A sum of squares for two coupled anharmonic coordinates

(a) A particle in two dimensions has H = −∇² + V with V = x⁴ + x²y²/4 + y⁴/4 + xy² (ħ²/2m = 1). E₀ is its lowest energy. Enclose E₀ between a sum of squares and a Gaussian.
(b) As in (a), with V = x⁴ + x²y²/2 + y⁴/4 + xy².
(c) As in (a), with V = x⁴ + 2x²y² + y⁴/4 + xy².

Bounds are rounded outwards (lower ones down, upper ones up). Gaps and percentages come from the rounded numbers as printed.

(a) For any real vector field W, H = ΣAᵢ†Aᵢ + U with Aᵢ = ∂ᵢ + Wᵢ and U = V + div W − |W|². So E₀ ≥ min U.

W = (x/2, y/2) has div W = 1 and |W|² = x²/4 + y²/4, so
  U = x⁴ + x²y²/4 + y⁴/4 + xy² − x²/4 − y²/4 + 1
    = (x² − y²/8 − 1/8)² + (15/64)(y² − 5/3)² + (1/2)(xy + y)² + 1/3
and E₀ ≥ 1/3 > 0.33.

W = (2x/3, y/3) has div W = 1 and |W|² = 4x²/9 + y²/9, so
  U = x⁴ + x²y²/4 + y⁴/4 + xy² − 4x²/9 − y²/9 + 1
    = (x² − y²/24 − 7/18)² + (143/576)(y² + 96x/143 − 412/429)² + (1/3)(xy + y)² + (95/429)(x + 206/285)² + 431/855
and E₀ ≥ 431/855 > 0.50.

W = (x + 1/4, y/2) has div W = 3/2 and |W|² = x² + y²/4 + x/2 + 1/16, so
  U = x⁴ + x²y²/4 + y⁴/4 + xy² − x² − y²/4 − x/2 + 23/16
    = (x² − 5/8)² + (1/4)(y² + x − 1)² + (1/4)(xy + y)² + 51/64
and E₀ ≥ 51/64 > 0.79.

W = (2y²/5 + 6x/5, 3y/5) has div W = 9/5 and |W|² = 4y⁴/25 + 24xy²/25 + 36x²/25 + 9y²/25, so
  U = x⁴ + x²y²/4 + 9y⁴/100 + xy²/25 − 36x²/25 − 9y²/25 + 9/5
    = (x² + 9y²/80 − 29/40)² + (99/1280)(y² + 16x/165 − 226/165)² + (1/40)(xy + y/2)² + (51/5500)(x + 113/102)² + 7y²/800 + 4561/4080
and E₀ ≥ 4561/4080 > 1.11.

Upper bound. Let ψ² be Gaussian with variances (α, β) and mean (x₀, 0), so that its kinetic energy is 1/(4α) + 1/(4β). Here ⟨V⟩ = x₀⁴ + 6x₀²α + 3α² + x₀²β/4 + αβ/4 + 3β²/4 + x₀β. With α = 1/3, β = 1/2 and x₀ = −1/6, E₀ ≤ (3/4 + 1/2) + (505/1296 + 13/288 + 3/16 − 1/12) = 4637/2592 < 1.79.

So 1.11 ≤ E₀ ≤ 1.79, a gap of 37% of the zero-point energy (1.85). Numerically (uncertified) E₀ ≈ 1.712. On the same scale the lower bounds 0.33, 0.50, 0.79 and 1.11 miss it by 75%, 66%, 50% and 33%, and the upper by 4.2%.

(b) W = (x/2, y/2) has div W = 1 and |W|² = x²/4 + y²/4, so
  U = x⁴ + x²y²/2 + y⁴/4 + xy² − x²/4 − y²/4 + 1
    = (x² − y²/4 − 1/8)² + (3/16)(y² − 3/2)² + (xy + y/2)² + 9/16
and E₀ ≥ 9/16 > 0.56.

W = (x, y/2) has div W = 3/2 and |W|² = x² + y²/4, so
  U = x⁴ + x²y²/2 + y⁴/4 + xy² − x² − y²/4 + 3/2
    = (x² − 1/2)² + (1/4)(y² − 3/2)² + (1/2)(xy + y)² + 11/16
and E₀ ≥ 11/16 > 0.68.

W = (x + 1/8, y/2) has div W = 3/2 and |W|² = x² + y²/4 + x/4 + 1/64, so
  U = x⁴ + x²y²/2 + y⁴/4 + xy² − x² − y²/4 − x/4 + 95/64
    = (x² + y²/12 − 7/12)² + (35/144)(y² + 24x/35 − 1)² + (1/3)(xy + y)² + (11/210)(x + 35/44)² + 611/704
and E₀ ≥ 611/704 > 0.86.

W = (2y²/5 + 6x/5, 3y/5) has div W = 9/5 and |W|² = 4y⁴/25 + 24xy²/25 + 36x²/25 + 9y²/25, so
  U = x⁴ + x²y²/2 + 9y⁴/100 + xy²/25 − 36x²/25 − 9y²/25 + 9/5
    = (x² + 9y²/40 − 29/40)² + (63/1600)(y² − 8x/63 − 43/63)² + (1/20)(xy + y/2)² + (59/6300)(x − 43/118)² + 3y²/400 + 29613/23600
and E₀ ≥ 29613/23600 > 1.25.

Upper bound. Here ⟨V⟩ = x₀⁴ + 6x₀²α + 3α² + x₀²β/2 + αβ/2 + 3β²/4 + x₀β. With α = 1/3, β = 1/2 and x₀ = −1/6, E₀ ≤ (3/4 + 1/2) + (505/1296 + 13/144 + 3/16 − 1/12) = 2377/1296 < 1.84.

So 1.25 ≤ E₀ ≤ 1.84, a gap of 32% of the zero-point energy (1.85). Numerically (uncertified) E₀ ≈ 1.769. On the same scale the lower bounds 0.56, 0.68, 0.86 and 1.25 miss it by 65%, 59%, 49% and 28%, and the upper by 3.8%.

(c) W = (2x/3, 2y/3) has div W = 4/3 and |W|² = 4x²/9 + 4y²/9, so
  U = x⁴ + 2x²y² + y⁴/4 + xy² − 4x²/9 − 4y²/9 + 4/3
    = (x² + 3y²/10 − 19/45)² + (4/25)(y² − 11/9)² + (7/5)(xy + 5y/14)² + 2x²/5 + 3y²/140 + 371/405
and E₀ ≥ 371/405 > 0.916.

W = (5x/4, 3y/4) has div W = 2 and |W|² = 25x²/16 + 9y²/16, so
  U = x⁴ + 2x²y² + y⁴/4 + xy² − 25x²/16 − 9y²/16 + 2
    = (x² + 7y²/16 − 63/80)² + (15/256)(y² − 79/75)² + (9/8)(xy + 4y/9)² + x²/80 + y²/36 + 7889/6000
and E₀ ≥ 7889/6000 > 1.314.

W = (y²/5 + 6x/5, 4y/5) has div W = 2 and |W|² = y⁴/25 + 12xy²/25 + 36x²/25 + 16y²/25, so
  U = x⁴ + 2x²y² + 21y⁴/100 + 13xy²/25 − 36x²/25 − 16y²/25 + 2
    = (x² + 9y²/20 − 37/50)² + (3/400)(y² + 4x/3 − 34/15)² + (11/10)(xy + 5y/22)² + (2/75)(x + 17/20)² + 7y²/2200 + 6973/5000
and E₀ ≥ 6973/5000 > 1.394.

Upper bound. Here ⟨V⟩ = x₀⁴ + 6x₀²α + 3α² + 2x₀²β + 2αβ + 3β²/4 + x₀β. With α = 1/4, β = 1/2 and x₀ = −1/8, E₀ ≤ (1 + 1/2) + (865/4096 + 17/64 + 3/16 − 1/16) = 8609/4096 < 2.102.

So 1.394 ≤ E₀ ≤ 2.102, a gap of 35% of the zero-point energy (2.03). Numerically (uncertified) E₀ ≈ 2.0193. On the same scale the lower bounds 0.916, 1.314 and 1.394 miss it by 54%, 35% and 31%, and the upper by 4.1%.